Handy–Bessis bounds for the potential 5/r⁸ − r³ + 0.25r⁴ (three dimensions, ℓ = 1)

A particle in three dimensions has H = ½p² + V(r), with V = 5/r⁸ − r³ + 0.25r⁴ and ħ = m = 1. Its angular momentum is ℓ = 1. Bound the lowest level of this sector, E₀.

Bounds, including derived ones, are rounded outwards (lower ones down, upper ones up). Widths and widening factors come from the printed numbers.

The reduced radial function u obeys −0.5u″ + Uu = Eu, with U = 5r⁻⁸ + r⁻² − r³ + 0.25r⁴, and vanishes at the origin faster than any power. The lowest state has no node, so μₜ = ∫rᵗu dr are the moments of a positive measure. For a test function h, (H − E)h = R with
  R = −0.5h″ + (0.25r⁴ − r³ + r⁻² + 5r⁻⁸ − E)h.
At E = E₀, ∫Ru dr = 0. Taking h = rᵗ for any integer t gives
  0.25μₜ₊₄ − μₜ₊₃ − Eμₜ − 0.5(t + 1)(t − 2)μₜ₋₂ + 5μₜ₋₈ = 0
With μ₀ = 1, in terms of E, μ₁, μ₋₁, μ₂, μ₋₂, μ₃, μ₄, μ₋₄ and μ₅,
  μ₋₈ = 0.2E − 0.2μ₋₂ + 0.2μ₃ − 0.05μ₄
  μ₋₉ = 0.2Eμ₋₁ + 0.2μ₂ − 0.05μ₃
  μ₋₇ = 0.2Eμ₁ − 0.2μ₋₁ + 0.2μ₄ − 0.05μ₅
  μ₋₁₀ = 0.2μ₁ − 0.05μ₂ + 0.2Eμ₋₂ + 0.4μ₋₄

Their Hankel matrix must be positive, also when weighted by r. Where that fails, some h has R > 0, which the integral above forbids at E₀. At E = −6.1,
  h = r³ − 12r² + 51r − 90.6 + 60r⁻¹
  h″ = 6r − 24 + 120r⁻³
  R = 0.25r⁷ − 4r⁶ + 24.75r⁵ − 73.65r⁴ + 111.7r³ − 133.2r² + 309.1r − 552.66 + 417r⁻¹ − 90.6r⁻² + 5r⁻⁵ − 60r⁻⁶ + 255r⁻⁷ − 453r⁻⁸ + 300r⁻⁹
R is positive for r > 0, with minimum 0.012 at r ≈ 3.05. As h > 0 too, the local energy E + R/h exceeds E, and E₀ > −6.1 (Barta).
At E = −5.8,
  h = r⁴ − 13r³ + 64r² − 151r + 182.2 − 109r⁻¹ + 30r⁻²
  h″ = 12r² − 78r + 128 − 218r⁻³ + 180r⁻⁴
  R = 0.25r⁸ − 4.25r⁷ + 29r⁶ − 101.75r⁵ + 202.35r⁴ − 284.85r³ + 482.7r² − 879.8r + 1056.76 − 783.2r⁻¹ + 356.2r⁻² − 55r⁻⁴ − 65r⁻⁵ + 320r⁻⁶ − 755r⁻⁷ + 911r⁻⁸ − 545r⁻⁹ + 150r⁻¹⁰
R is positive for r > 0, with minimum 0.077 at r ≈ 2.97. Also h > 0, so E₀ > −5.8.
At E = −4.3,
  h = r⁵ − 19r⁴ + 148r³ − 613r² + 1473r − 2111.8 + 1773.3r⁻¹ − 800r⁻² + 150r⁻³
  h″ = 20r³ − 228r² + 888r − 1226 + 3546.6r⁻³ − 4800r⁻⁴ + 1800r⁻⁵
  R = 0.25r⁹ − 5.75r⁸ + 56r⁷ − 301.25r⁶ + 985.55r⁵ − 2082.65r⁴ + 3182.525r³ − 4514.2r² + 6875.4r − 9230.74 + 9098.19r⁻¹ − 5551.8r⁻² + 650r⁻³ + 1505r⁻⁴ − 10r⁻⁵ − 3065r⁻⁶ + 7365r⁻⁷ − 10559r⁻⁸ + 8866.5r⁻⁹ − 4000r⁻¹⁰ + 750r⁻¹¹
R is positive for r > 0, with minimum 0.019 at r ≈ 2.33. Here h changes sign at r ≈ 1.82 and 4.11. Kept only where h < 0, so that hR < 0, the test function is a trial state of energy below E, so E₀ < −4.3.
The table has the best bounds found as more moments are used, each with an exactly checked h. Diagonalization guides the search for E. The interval's width is relative to the first excitation energy in this sector, E₁ − E₀ ≈ 2.77.

moments | matrix size | E₀ | width | seconds
r⁻⁷ to r⁵ | 7 | ≥ −6.7 | — | 0.02
r⁻⁸ to r⁶ | 8 | ≥ −6.7 | — | 0.05
r⁻⁹ to r⁷ | 9 | ≥ −6.1 | — | 0.05
r⁻¹¹ to r⁹ | 11 | [−5.60, −4.5] | 0.40 | 0.09
r⁻¹³ to r¹¹ | 13 | [−5.25, −4.94] | 0.11 | 0.1
r⁻¹⁵ to r¹³ | 15 | [−5.213, −5.150] | 0.023 | 0.2
r⁻¹⁷ to r¹⁵ | 17 | [−5.1704, −5.156] | 0.0052 | 0.3
r⁻²¹ to r¹⁹ | 21 | [−5.16701, −5.16650] | 1.8×10⁻⁴ | 0.7

With moments from r⁻¹⁵ to r¹³: leaving out the matrix weighted by r widens the interval to [−5.23, −5.08], by a factor of 2.4.

Let E* be the lowest level for ℓ = 2. With test functions h,
  R = −0.5h″ + (0.25r⁴ − r³ + 3r⁻² + 5r⁻⁸ − E)h
  0.25μₜ₊₄ − μₜ₊₃ − Eμₜ − 0.5(t + 2)(t − 3)μₜ₋₂ + 5μₜ₋₈ = 0
  μ₋₈ = 0.2E − 0.6μ₋₂ + 0.2μ₃ − 0.05μ₄
  μ₋₉ = 0.2Eμ₋₁ + 0.2μ₂ − 0.05μ₃ − 0.4μ₋₃
  μ₋₇ = 0.2Eμ₁ − 0.6μ₋₁ + 0.2μ₄ − 0.05μ₅
At E = −5.5,
  h = r⁴ − 13r³ + 64r² − 151r + 182.06 − 109r⁻¹ + 30r⁻²
  h″ = 12r² − 78r + 128 − 218r⁻³ + 180r⁻⁴
  R = 0.25r⁸ − 4.25r⁷ + 29r⁶ − 101.75r⁵ + 202.015r⁴ − 280.81r³ + 465.5r² − 860.5r + 1129.33 − 1052.5r⁻¹ + 711.18r⁻² − 218r⁻³ + 5r⁻⁴ − 65r⁻⁵ + 320r⁻⁶ − 755r⁻⁷ + 910.3r⁻⁸ − 545r⁻⁹ + 150r⁻¹⁰
R is positive for r > 0, with minimum 0.039 at r ≈ 2.99. Also h > 0, so E* > −5.5.
Moments from r⁻²¹ to r¹⁹ put E* in [−4.91315, −4.91263], and E* − E₀ in [0.25335, 0.25438].